Order of two Bloch levels at Y in an orthorhombic lattice with space group P222₁

A particle in the infinite continuum has H = −∇² + V, with

V = −0.1 C₁ − 0.2 C₂ − 0.1 C₃ − 0.2 C₄
C₁ = cos y
C₂ = cos x cos y
C₃ = sin x cos z
C₄ = cos x sin y sin z

The coordinates are the phases bᵢ·r of the cell's reciprocal basis, so ∇² = ∂x² + 0.75∂y² + 1.25∂z², with energies in units of ħ²b₁²/2m. Reciprocal vectors G = (h, j, l) have integer entries, and |G|² = h² + 0.75j² + 1.25l².

At Bloch vector k = (0, 1/2, 0), sector A is even under (x, y, z) → (−x, −y, z + π) and (−x, y, −z + π). Sector B is even under (−x, y, −z + π), and odd under (−x, −y, z + π). Bound their lowest levels, E_A and E_B, and Δ = E_B − E_A.

Bounds are rounded outwards (lower ones down, upper ones up). Percentages, and bounds on Δ for this V, come from the printed numbers.

Term by term V ≥ −(0.1×1 + 0.2×1 + 0.1×1 + 0.2×1) = −0.6, and subdividing the cell proves V ≥ v = −0.361.

Sector A has symmetrized waves of kinetic energy 0.1875, 1.1875, 1.4375, …, of which 14 are needed.

function | kinetic energy t | mean square
f₁ = cos(y/2) | 0.1875 | 1/2
f₂ = cos x cos(y/2) | 1.1875 | 1/4
f₃ = sin(y/2) sin z | 1.4375 | 1/4
f₄ = cos(3y/2) | 1.6875 | 1/2
f₅ = cos x sin(y/2) sin z | 2.4375 | 1/8
f₆ = sin x cos(y/2) cos z | 2.4375 | 1/8
f₇ = cos x cos(3y/2) | 2.6875 | 1/4
f₈ = sin(3y/2) sin z | 2.9375 | 1/4
f₉ = cos x sin(3y/2) sin z | 3.9375 | 1/8
f₁₀ = cos 2x cos(y/2) | 4.1875 | 1/4
f₁₁ = cos 2x sin(y/2) sin z | 5.4375 | 1/8
f₁₂ = sin 2x cos(y/2) cos z | 5.4375 | 1/8
f₁₃ = cos 2x cos(3y/2) | 5.6875 | 1/4
f₁₄ = cos 2x sin(3y/2) sin z | 6.9375 | 1/8

C₁f₁ = (1/2) f₁ + (1/2) f₄
C₂f₁ = (1/2) f₂ + (1/2) f₇
C₃f₁ = f₆
C₄f₁ = (1/2) f₅ + (1/2) f₉
Vf₁ = −0.05 f₁ − 0.1 f₂ − 0.05 f₄ − 0.1 f₅ − 0.1 f₆ − 0.1 f₇ − 0.1 f₉
C₁f₂ = (1/2) f₂ + (1/2) f₇
C₂f₂ = (1/4) f₁ + (1/4) f₄ + (1/4) f₁₀ + (1/4) f₁₃
C₃f₂ = (1/2) f₁₂
C₄f₂ = (1/4) f₃ + (1/4) f₈ + (1/4) f₁₁ + (1/4) f₁₄
Vf₂ = −0.05 f₁ − 0.05 f₂ − 0.05 f₃ − 0.05 f₄ − 0.05 f₇ − 0.05 f₈ − 0.05 f₁₀ − 0.05 f₁₁ − 0.05 f₁₂ − 0.05 f₁₃ − 0.05 f₁₄

So f₁ has energy θ = 0.1875 − 0.05 = 0.1375, and squared couplings (after normalization) w₂ = 0.1²/2 = 0.005, w₄ = 0.05² = 0.0025, w₅ = 0.1²/4 = 0.0025, w₆ = 0.1²/4 = 0.0025, w₇ = 0.1²/2 = 0.005 and w₉ = 0.1²/4 = 0.0025. Orthogonal to f₁ and f₂, H ≥ t + v ≥ 1.4375 − 0.361 = 1.0765. So E = 0.1242 is a lower bound if the Schur complement of H − E on f₁ and f₂ is nonnegative. Each other function lowers that by at most the product of its couplings over t + v − E, which leaves 1/2 × [[a, b], [b, c]], with
a = 0.0133 − 0.0025/1.2023 − 0.005/1.9523 − 0.005/2.2023 − 0.0025/3.4523 ≥ 0.00566
c = 0.50665 − 0.00125/0.9523 − 0.0025/1.2023 − 0.00125/2.2023 − 0.00125/2.4523 − 0.00125/3.7023 − 0.00125/4.9523 − 0.00125/5.2023 − 0.000625/6.4523 ≥ 0.50125
|b| = |−0.05 − 0.0025/1.2023 − 0.0025/2.2023| ≤ 0.05322
As a > 0 and ac ≥ b², E_A ≥ 0.1242. From above, f₁ + u f₂ has energy (0.1375 − 0.1 u + 0.56875 u²)/(1 + 0.5 u²), and u = 0.1 gives E_A ≤ 0.1326.

Sector B starts at t = 0.1875, 1.1875, 1.4375, …, of which 14 are needed.

function | t | mean square
g₁ = sin(y/2) | 0.1875 | 1/2
g₂ = cos x sin(y/2) | 1.1875 | 1/4
g₃ = cos(y/2) sin z | 1.4375 | 1/4
g₄ = sin(3y/2) | 1.6875 | 1/2
g₅ = sin x sin(y/2) cos z | 2.4375 | 1/8
g₆ = cos x cos(y/2) sin z | 2.4375 | 1/8
g₇ = cos x sin(3y/2) | 2.6875 | 1/4
g₈ = cos(3y/2) sin z | 2.9375 | 1/4
g₉ = cos x cos(3y/2) sin z | 3.9375 | 1/8
g₁₀ = cos 2x sin(y/2) | 4.1875 | 1/4
g₁₁ = sin 2x sin(y/2) cos z | 5.4375 | 1/8
g₁₂ = cos 2x cos(y/2) sin z | 5.4375 | 1/8
g₁₃ = cos 2x sin(3y/2) | 5.6875 | 1/4
g₁₄ = cos 2x cos(3y/2) sin z | 6.9375 | 1/8

C₁g₁ = −(1/2) g₁ + (1/2) g₄
C₂g₁ = −(1/2) g₂ + (1/2) g₇
C₃g₁ = g₅
C₄g₁ = (1/2) g₆ − (1/2) g₉
Vg₁ = 0.05 g₁ + 0.1 g₂ − 0.05 g₄ − 0.1 g₅ − 0.1 g₆ − 0.1 g₇ + 0.1 g₉
C₁g₂ = −(1/2) g₂ + (1/2) g₇
C₂g₂ = −(1/4) g₁ + (1/4) g₄ − (1/4) g₁₀ + (1/4) g₁₃
C₃g₂ = (1/2) g₁₁
C₄g₂ = (1/4) g₃ − (1/4) g₈ + (1/4) g₁₂ − (1/4) g₁₄
Vg₂ = 0.05 g₁ + 0.05 g₂ − 0.05 g₃ − 0.05 g₄ − 0.05 g₇ + 0.05 g₈ + 0.05 g₁₀ − 0.05 g₁₁ − 0.05 g₁₂ − 0.05 g₁₃ + 0.05 g₁₄

Here θ = 0.1875 + 0.05 = 0.2375, and w₂ = 0.1²/2 = 0.005, w₄ = 0.05² = 0.0025, w₅ = 0.1²/4 = 0.0025, w₆ = 0.1²/4 = 0.0025, w₇ = 0.1²/2 = 0.005 and w₉ = 0.1²/4 = 0.0025. Keeping g₁ and g₂, with E = 0.225 below 1.4375 − 0.361:
a = 0.0125 − 0.0025/1.1015 − 0.005/1.8515 − 0.005/2.1015 − 0.0025/3.3515 ≥ 0.0044
c = 0.50625 − 0.00125/0.8515 − 0.0025/1.1015 − 0.00125/2.1015 − 0.00125/2.3515 − 0.00125/3.6015 − 0.00125/4.8515 − 0.00125/5.1015 − 0.000625/6.3515 ≥ 0.50043
|b| = |0.05 − 0.0025/1.1015 − 0.0025/2.1015| ≤ 0.04655
As a > 0 and ac ≥ b², E_B ≥ 0.225. From above, g₁ + u g₂ has energy (0.2375 + 0.1 u + 0.61875 u²)/(1 + 0.5 u²), and u = −0.1 gives E_B ≤ 0.2326.

So far 0.0924 ≤ Δ ≤ 0.1084, which already puts A lower. Now let P project on a sector's n functions of least kinetic energy, listed above or not. Ritz's upper bound ignores the rest. Schur's lower bound keeps the couplings to them, but lowers V to −0.361 among them. Aronszajn's lowers W = V + 0.361 ≥ 0 to WP(PWP)⁻¹PW, and also bounds the second level, which Temple's inequality needs.

sector | n | Ritz (upper) | Schur | Aronszajn | Temple | (upper − best lower)/splitting | time
A | 1 | 0.138 | 0.122 | 0.123 | 0.109 | 15% | 4 ms
A | 3 | 0.1326 | 0.1242 | 0.1245 | 0.1162 | 8.0% | 4 ms
A | 7 | 0.12637 | 0.12557 | 0.12558 | 0.12362 | 0.78% | 4 ms
A | 17 | 0.1256559 | 0.1256499 | 0.1256500 | 0.1256163 | 0.0059% | 5 ms
A | 39 | 0.12565035 | 0.12565023 | 0.12565023 | 0.12564916 | 0.00012% | 8 ms
B | 1 | 0.238 | 0.221 | 0.221 | 0.204 | 17% | 4 ms
B | 3 | 0.2326 | 0.2250 | 0.2252 | 0.2178 | 7.4% | 4 ms
B | 7 | 0.22698 | 0.22623 | 0.22624 | 0.22444 | 0.74% | 4 ms
B | 17 | 0.2263129 | 0.2263075 | 0.2263075 | 0.2262772 | 0.0054% | 5 ms
B | 39 | 0.22630797 | 0.22630783 | 0.22630783 | 0.22630664 | 0.00014% | 7 ms

Hence 0.10065748 ≤ Δ ≤ 0.10065774, and A is lower. Among all the levels at this k (uncertified), E_A is band 1 and E_B is band 2.

First-order perturbation theory gives Δ = 0.1. Second order gives 0.1375 − 0.005/1 − 0.0025/1.5 − 0.005/2.25 − 0.005/2.5 − 0.0025/3.75 ≈ 0.125944 for A, which is provably too high, by about 0.29% of |Δ|. For B it gives 0.2375 − 0.005/1 − 0.0025/1.5 − 0.005/2.25 − 0.005/2.5 − 0.0025/3.75 ≈ 0.225944, which is provably too low, by about 0.36% of |Δ|.

With λV in place of V, second order predicts Δ ≈ 0.1 λ.

λ | predicted | certified Δ
−1 | −0.100 | [−0.101, −0.100]
0.25 | 0.0250 | [0.0250, 0.0251]
0.5 | 0.0500 | [0.0500, 0.0501]
1 | 0.100 | [0.100, 0.101]
2 | 0.200 | [0.204, 0.205]
4 | 0.400 | [0.432, 0.433]